Boundary terms in a cluster bound for the Hubbard model on the star lattice at n = 1

Spin-½ electrons move on an infinite two-dimensional lattice with sites A, B, C, D, E and F in each cell. Each cell's bonds, with the far end's cell offset in brackets, are of two types:
  α (in triangles): A–B, A–C, B–C, D–E, D–F, E–F
  β (between triangles): A–D, E–B(1,0), F–C(0,1)
Each site has three bonds.

  H = −Σ_bonds t T_ij + Σ_sites U d_i,

with T_ij = Σ_σ (c†_iσ c_jσ + h.c.), n_i = n_i↑ + n_i↓ and d_i = n_i↑ n_i↓. Here t = 1 and U = 10. There is n = 1 electron per site, and e is the ground-state energy per site.

Take the cluster A00 B00 C00 D00 E00 F00, with sites numbered 1 to 6 in that order. Sites are named by position, so B10 is site B of cell (1,0). Which equalities between the means of equivalent operators raise its lower bound on e most, once the weights of H's own terms are optimized?

Bounds are rounded outwards (lower ones down, upper ones up). Gaps and percentages come from the printed numbers.

Averaging a ground state over the lattice's symmetries keeps its energy and gives equivalent terms equal means. All sites are equivalent. So if a cluster operator h has the same total coefficient, for each type of term, as one cell of H − μ Σ n_i, then 6e − 6μ = ⟨h⟩, which is at least the lowest level λ of h over all sectors of particle number and Sᶻ. Each bound has its own best μ, and a cluster's means refer to a mixture of the lowest states of h with the right density. The cluster has the bonds α 12 13 23 45 46 56, β 14. Equal weights give
  h = −(T_12 + T_13 + T_23 + T_45 + T_46 + T_56) − 3 T_14 + 10(d_1 + d_2 + d_3 + d_4 + d_5 + d_6) − μ[(n_1 + n_2 + n_3 + n_4 + n_5 + n_6)],
and e ≥ −0.6616 at μ ≈ 7.06. The largest sector has 400 states. Some of the means that should agree are (uncertified)
  d_1 0.102, d_2 0.020;
  T_12 0.192, T_23 0.743.
The optimized weights, at μ = 5.25, round to
  h = −5.3(T_12 + T_13 + T_45 + T_46)/4 − 0.7(T_23 + T_56)/2 − 3 T_14 + 53.09(d_1 + d_4)/2 + 6.91(d_2 + d_3 + d_5 + d_6)/4 − 26.54(n_1 + n_4)/2 − 4.96(n_2 + n_3 + n_5 + n_6)/4.
With 0, 1, 2, … electrons the lowest levels are about 0.00, −16.51, −28.44, −30.40, −32.33, −33.04, −33.802, −33.52, −33.04, −32.21, −31.38, −19.49, −3.00. The proved minimum gives e ≥ [−33.8020 + 5.25 × 6]/6 ≥ −0.3837. A separate certificate, not shown, has less rounded coefficients, and its own minimum over all particle numbers gives −0.3834.

Upper bounds come from trial states. Uncorrelated sites, filled at random so as to minimize just the on-site terms, have energy 0. A Hartree–Fock state (local spins up to 0.48, hardly any net spin) gives e ≤ −0.2469. Separate strips holding 17/18 of the bonds, in matrix-product states of bond dimension 120, give e ≤ −0.3031. A gap is the distance from a lower bound to −0.3031, relative to the energy 0.3031 gained over the uncorrelated sites.

If operators O₁ and O₂ are equivalent in the lattice, a multiple of O₁ − O₂ may be added to h, and the best one forces ⟨O₁⟩ = ⟨O₂⟩. Below, operators are averaged over the permutations generated by (5 6), (2 3) and (1 4)(2 5)(3 6). We write S_i for the spin at i, X_ij = Σ_σ (c†_iσ c_jσ + h.c.) n_i,−σ, Y_ij = Σ_σ (c†_iσ c_jσ + h.c.)(n_i,−σ − n_j,−σ)² and S_ij = ½ c†_i σ c_j + h.c. (σ being the Pauli matrices). For the five types of operator whose means disagree most, among simple ones on up to three orbitals, imposing just the most violated relation gives
  S_2·S_3 − S_1·S_2, with mean 0.158: e ≥ −0.3789;
  n_1 S_2·S_3 − n_2 S_1·S_3, with mean 0.157: e ≥ −0.3789;
  S_2·S_13 − S_1·S_23, with mean 0.115: e ≥ −0.3729;
  Y_23 − Y_12, with mean 0.053: e ≥ −0.3735;
  n_1 n_2 − n_2 n_3, with mean 0.028: e ≥ −0.3732.
Each step below makes such trials and keeps the best, reoptimizing all coefficients. An arrow is a translation, and ~ another symmetry.
step | O₁ | O₂ | their sites | ⟨O₁⟩, ⟨O₂⟩ before | both after | lower bound | its rise as a share of the starting gap
1 | S_2·S_13 | S_1·S_23 | B00 A00 C00 ~ A00 B00 C00 | −0.017, −0.132 | −0.022 | −0.3729 | 13%
2 | S_2·S_3 | S_1·S_2 | B00 C00 ~ A00 B00 | −0.017, −0.244 | −0.182 | −0.3644 | 11%
3 | Y_23 | Y_12 | B00 C00 ~ A00 B00 | 0.369, 0.330 | 0.329 | −0.3608 | 4.5%
4 | X_23 | X_21 | B00 C00 ~ B00 A00 | 0.204, 0.193 | 0.195 | −0.3605 | 0.4%

Optimizing the weights of H's terms imposes 3 relations and gives −0.3834. Whole families, with P_ij = c†_i↑ c†_i↓ c_j↓ c_j↑ + h.c. and R_kij = c†_k↑ c†_k↓ (c_i↓ c_j↑ + c_j↓ c_i↑) + h.c., add to that:
family | more relations | lower bound | share of that gap closed
+ S_k·S_ij | 1 | −0.3729 | 13%
+ n_i n_j | 1 | −0.3732 | 13%
+ Y_ij | 1 | −0.3735 | 12%
+ n_i d_j | 2 | −0.3751 | 10%
+ S_i·S_j | 1 | −0.3789 | 5.6%
+ n_k S_i·S_j | 1 | −0.3789 | 5.6%
+ d_k S_i·S_j | 1 | −0.3818 | 2.0%
+ X_ij | 2 | −0.3820 | 1.7%
+ d_k T_ij | 1 | −0.3820 | 1.7%
+ n_k T_ij | 1 | −0.3827 | 0.9%
+ R_kij | 1 | −0.3828 | 0.7%
+ P_ij | 1 | −0.3828 | 0.7%
+ d_i d_j | 1 | −0.3831 | 0.4%
+ the families on up to two orbitals together | 9 | −0.3647 | 23%
+ the families on up to three orbitals together | 15 | −0.3603 | 29%
The first eight families' largest mismatches at the optimized weights are S_2·S_13 −0.017 against S_1·S_23 −0.132; n_1 n_2 0.982 against n_2 n_3 0.954; Y_23 0.407 against Y_12 0.354; n_2 d_1 0.029 against n_2 d_3 0.014; S_2·S_3 −0.067 against S_1·S_2 −0.225; n_1 S_2·S_3 −0.068 against n_2 S_1·S_3 −0.225; d_2 S_1·S_3 0.00005 against d_1 S_2·S_3 −0.003; X_23 0.226 against X_12 0.215.
The last row took 1 s from a warm start, and the four chosen relations reach 99.1% of its gain over their starting point.

The gap 0.0572 of the best bound splits among the terms of H by the difference of their uncertified means:
term | coefficient per site | mean in the bound | in the best trial state | part of the gap
d_i | 10 | 0.0359 | 0.0285 | −0.074
T_ij on α bonds | −1 | 0.3723 | 0.3410 | 0.031
T_ij on β bonds | −0.5 | 0.6944 | 0.4943 | 0.100

Result: −0.3603 ≤ e ≤ −0.3031, a gap of 19%. The lower bound comes from adding the families on up to three orbitals together, by a separate certificate that is not shown. The best mean-field energy found, −0.2469, is too high by 0.0562 to 0.1134.